Completing the square for Li₂H⁶⁺ as a piece of the triangular lattice

Nuclei 1–3, of charges 1, 3, 3, are fixed in the xy plane at (0,1), (1,0) and (1,2), with x in units of 0.5 and y in units of 0.5√3. An electron in ℝ³, at distances r₁, r₂, r₃ from them, has H = −½Δ − 1/r₁ − 3/r₂ − 3/r₃ in atomic units. We bound its ground energy E from below by an inequality that holds point by point.

Bounds are rounded outwards (lower ones down, upper ones up). Gaps, and the percentages of them closed, come from the printed numbers.

For any real vector field F, ‖∇ψ + Fψ‖² ≥ 0 shows that E is at least the infimum of W = V + ½div F − ½|F|², V being H's potential. With unit vectors uᵢ pointing away from the nuclei, div uᵢ = 2/rᵢ. So F = u₁ + 3u₂ + 3u₃ cancels V exactly, but reaches |F| = 7 far away and proves only E ≥ −24.5.

The point group C₂v makes the sites within {2,3} equivalent. The distances are
site | to 1 | to 2 | to 3
1 | 0 | 1 | 1
2 | 1 | 0 | 1.73

Keep those cusps but let F = Σ fᵢuᵢ weaken with tᵢ = rᵢ/(rᵢ + 1). Then V + ½div F = Σ [(fᵢ − Zᵢ)/rᵢ + ½uᵢ·∇fᵢ], Zᵢ being the charges. Tuning the coefficients, and then searching among round ones nearby, gives
f₁ = 1 − 1.5t₁ − 2t₁² + t₁(t₂+t₃),
f₂ = 3 − 3.5t₂ − 5.5t₂² + 4t₂t₁ + 4t₂t₃,
and the others by symmetry. Far away every t is 1, so Σ fᵢ = (−0.5) + 2×2 = 3.5 and W = −6.125. At some nearer points, in floating point, with W from the two rounded columns before it:
point | all tᵢ | all fᵢ | V + ½div F | ½F² | W
centroid | 0.25 0.47 0.47 | 0.73 1.50 1.50 | −6.977 | 0.014 | −6.991
midway 1–2 | 0.33 0.33 0.57 | 0.58 2.43 0.74 | −6.015 | 0.946 | −6.961
midway 2–3 | 0.33 0.46 0.46 | 0.59 1.67 1.67 | −6.406 | 0.172 | −6.578
1 beyond 1, seen from the centroid | 0.50 0.63 0.63 | 0.38 1.45 1.45 | −2.708 | 4.173 | −6.881
1 beyond 2, seen from the centroid | 0.66 0.50 0.73 | −0.06 2.66 0.90 | −1.675 | 6.143 | −7.818
At a nucleus W stays finite, but can depend on the direction of approach: −7.88 ± 0.12 at 1 and −6.33 ± 1.80 at 2. The lowest value that a search finds is −8.173, at the distances 0.97, 0.040, 1.7 from the nuclei. Points prove nothing between them, so interval arithmetic covers space, up to symmetry, with about 30000 boxes, and proves W ≥ −8.18 in all of them and beyond. Hence E ≥ −8.18.

W is concave in the coefficients, so tuning them is a convex problem. The proved floors below come from unrounded coefficients, tuned with a penalty on their size and a margin far away to spare boxes; the last column is the optimum without those, on sample points and uncertified. If ten million boxes give no proof, the penalty is raised, and the table counts only the last try. Gaps are measured from the top of −7.576 ≤ E ≤ −7.548, which 17 Sturmian shells give in 2.2 s.
terms in fᵢ | coefficients | E ≥ | gap/(−E) | boxes | time | optimum
tᵢ | 2 | −14.4 | 91% | 2000 | 0.3 s | −14.3
up to tᵢ² | 4 | −11.1 | 47% | 4000 | 0.2 s | −10.9
up to tᵢ⁴ | 8 | −8.75 | 16% | 30000 | 0.3 s | −8.70
up to tᵢ², tᵢtⱼ | 7 | −8.15 | 8.0% | 30000 | 0.9 s | −8.14
up to tᵢ³, tᵢtⱼ | 9 | −8.02 | 6.3% | 50000 | 0.6 s | −8.00
up to tᵢ⁴, tᵢtⱼ, tᵢ²tⱼ, tᵢtⱼ² | 17 | −7.76 | 2.8% | 300000 | 1.2 s | −7.75

From the optimum −10.9, two more powers of tᵢ close 66% of the gap, and the products tᵢtⱼ instead close 82%. Leaving out one product and its symmetric partners lowers the optimum −8.14 to −8.80 for t₁t₂ (1 apart) and −8.38 for t₂t₃ (1.73 apart).